Weighted clusters for a compass-type model on the body-centred cubic lattice

Spins 1/2 with Pauli matrices σ = (X, Y, Z) sit on the infinite body-centred cubic lattice. Its 3D cell has two sites (A1, A2), and A2(−1,0,0) is A2 shifted by (−1,0,0) cells. Each cell's eight bonds are equivalent, with K = 1: x-bonds A1–A2(−1,0,0), A1–A2(0,−1,0), A1–A2(0,0,1), A1–A2(−1,−1,1); y-bonds A1–A2, A1–A2(−1,−1,0), A1–A2(−1,0,1), A1–A2(0,−1,1).
H = Σ K σᵞᵢσᵞⱼ counts each bond once. Here γ is the bond's own axis. Bound the ground-state energy per site, e.

Bounds are rounded outwards (lower ones down, upper ones up). Unless stated otherwise, gaps and percentages come from the printed numbers.

Let k be the mean of ⟨σᵞσᵞ⟩ over the bonds. Then e = 4k. A symmetry that permutes the bonds' axes permutes X, Y and Z with them, by a rotation that includes time reversal if the permutation is odd. A site's half of its bonds splits by axis into anticommuting sums, with norms (2, 2) at A1. Their squares add, so e ≥ −√(2² + 2²) ≥ −2.8285.

Any state bounds e from above. These repeat a unit along the given cell vectors, perhaps with commuting or disjoint gates on top, so that interval arithmetic can evaluate them on the infinite lattice.
optimized unit | repeated by | e ≤
two unentangled spins | (1,0,0) (0,1,0) (0,0,1) | −2 + 10⁻⁶
two spins with 8 commuting gates exp(−iθSᶻSᶻ), one a bond, in local axes | (1,0,0) (0,1,0) (0,0,1) | −2.1221
one 16-site cluster | (2,0,0) (1,0,−2) (0,2,0) | −2.0635
one 16-site cluster joined by four 4-site gates | (2,0,0) (1,0,−2) (0,2,0) | −2.0944

For Anderson's cluster bound, spread one cell's total coupling, 8 for k, over the matching terms in a cluster, to make an operator W. Averaged over its symmetry copies, ⟨W⟩ = 2e in the ground state, so e ≥ λ/2 for its lowest eigenvalue λ. The weights can be tuned, and other terms added with weights that cancel over equivalent places, since neither changes that average. These are six of 46 clusters tried with tuned weights, each the best trade-off of bound and simplicity in its size range, except IV, picked as a weaker contrast:
I, a square with one of its 20 neighbours: A1, A2, A1(1,0,0), A2(0,−1,0), A1(0,0,−1)
II, a square with two of its 22 neighbours: A1, A2, A1(1,0,0), A2(0,−1,1), A2(0,−1,0), A2(0,0,1)
III, a square with five of its 22 neighbours: A1, A2, A1(1,0,0), A2(0,−1,1), A2(−1,−1,1), A2(0,−1,0), A2(0,0,1), A1(0,−1,0), A1(0,0,1)
IV, A1 with its eight neighbours: A1, A2, A2(−1,0,0), A2(0,−1,0), A2(0,0,1), A2(−1,−1,0), A2(−1,0,1), A2(0,−1,1), A2(−1,−1,1)
V, A1 with seven of its eight neighbours and three further sites: A1, A2(−1,0,0), A2(0,−1,0), A2(0,0,1), A2(−1,−1,1), A2, A2(−1,−1,0), A2(−1,0,1), A1(−1,0,0), A1(0,1,0), A1(0,0,−1)
VI, a square with ten of its 22 neighbours: A1, A2, A1(1,0,0), A2(0,−1,1), A2(0,−1,0), A2(0,0,1), A1(0,1,0), A1(0,−1,0), A1(0,0,1), A1(0,0,−1), A1(1,1,0), A1(1,−1,0), A1(1,0,1), A1(1,0,−1)

The table has certified lower bounds on e, with the number of free weights in brackets. The gap is from a row's best bound to the best trial state's energy, relative to that energy's magnitude, 2.1221.
cluster | sites | bonds | equal weights | tuned weights | added pair terms | added four-site terms | gap | seconds
I | 5 | 6 | −2.5544 | −2.5422 (1) | −2.5422 (5) | −2.5324 (9) | 19% | 0.1
II | 6 | 8 | −2.4495 | none free | −2.4495 (2) | −2.4495 (3) | 15% | 0.3
III | 9 | 15 | −2.4526 | −2.3642 (9) | −2.3519 (60) | not run | 11% | 3
IV | 9 | 8 | −2.8285 | none free | −2.3087 (1) | −2.3075 (3) | 8.7% | 0.6
V | 11 | 19 | −2.3970 | −2.3129 (5) | −2.2894 (36) | not run | 7.9% | 5
VI | 14 | 24 | −2.2851 | −2.2749 (1) | −2.2522 (14) | not run | 6.1% | 20
On VI, tuned weights close 6.3% of the gap from −2.2851 and added pair terms 14%.

Number the sites of VI from 1 to 14. Each row's terms share its weight evenly.
for | terms | equal weight | mean in a ground state of that W | tuned weight
k | 1–2, 1–4, 1–5, 1–6, 2–3, 3–4, 3–5, 3–6 | 8/3 | −0.549 | 3.9
k | 2–7, 2–10, 2–11, 2–14, 4–8, 4–9, 4–12, 4–13, 5–8, 5–10, 5–12, 5–14, 6–7, 6–9, 6–11, 6–13 | 16/3 | −0.582 | 4.1
Equal weights let k be −0.582 on 2–7 but −0.549 on the equivalent 1–2. Tuning gives these two terms the weights 0.26 and 0.49, and both means become −0.569 in a mixture of the tuned W's lowest states. With these rounded weights, interval Cholesky factorization proves W ≥ −4.5498, so e ≥ −2.2749.

That optimum still tells apart operators that the lattice makes equivalent. Added terms equalize the sets (a) and (b) in turn, each the best of up to four tried, using five of the 13 further free weights.
set | added terms | mean just before its turn | weight
(a) | X₁X₁₁, X₁X₁₂, X₁X₁₃, X₁X₁₄, X₃X₇, X₃X₈, X₃X₉, X₃X₁₀, Y₁Y₁₁, Y₁Y₁₂, Y₁Y₁₃, Y₁Y₁₄, Y₃Y₇, Y₃Y₈, Y₃Y₉, Y₃Y₁₀ | 0.517 | 1.4
(a) | X₂X₄, X₅X₆, Y₂Y₄, Y₅Y₆ | 0.485 | −2.5
(a) | X₈X₁₀, X₇X₉, X₁₂X₁₃, X₁₁X₁₄, Y₈Y₉, Y₇Y₁₀, Y₁₂Y₁₄, Y₁₁Y₁₃ | 0.528 | 0.2
(a) | X₈X₉, X₇X₁₀, X₁₂X₁₄, X₁₁X₁₃, Y₈Y₁₀, Y₇Y₉, Y₁₂Y₁₃, Y₁₁Y₁₄ | 0.555 | 0.9
(b) | Z₁Z₁₁, Z₁Z₁₂, Z₁Z₁₃, Z₁Z₁₄, Z₃Z₇, Z₃Z₈, Z₃Z₉, Z₃Z₁₀ | −0.074 | 0.5
(b) | Z₂Z₄, Z₅Z₆ | −0.107 | −0.9
(b) | Z₈Z₉, Z₈Z₁₀, Z₇Z₉, Z₇Z₁₀, Z₁₂Z₁₃, Z₁₂Z₁₄, Z₁₁Z₁₃, Z₁₁Z₁₄ | −0.068 | 0.4
The two earlier weights are now 2.3, 5.7. With this rounding, W ≥ −4.5048, so e ≥ −2.2524, a gain of 0.0225. With unrounded weights, the two steps bring 52% and 48% of the gain. The table's −2.2522 comes from a separate certificate, with all 14 free weights tuned to seven decimals.

The best lower bound is the table's entry for VI with added pair terms, whose certificate isn't printed. So −2.2522 ≤ e ≤ −2.1221, which is 0.1221 to 0.2522 below the unentangled state's −2. Diagonalizing 16 sites with periods (2,0,0) (0,2,0) (0,0,2) gives an uncertified −2.2129.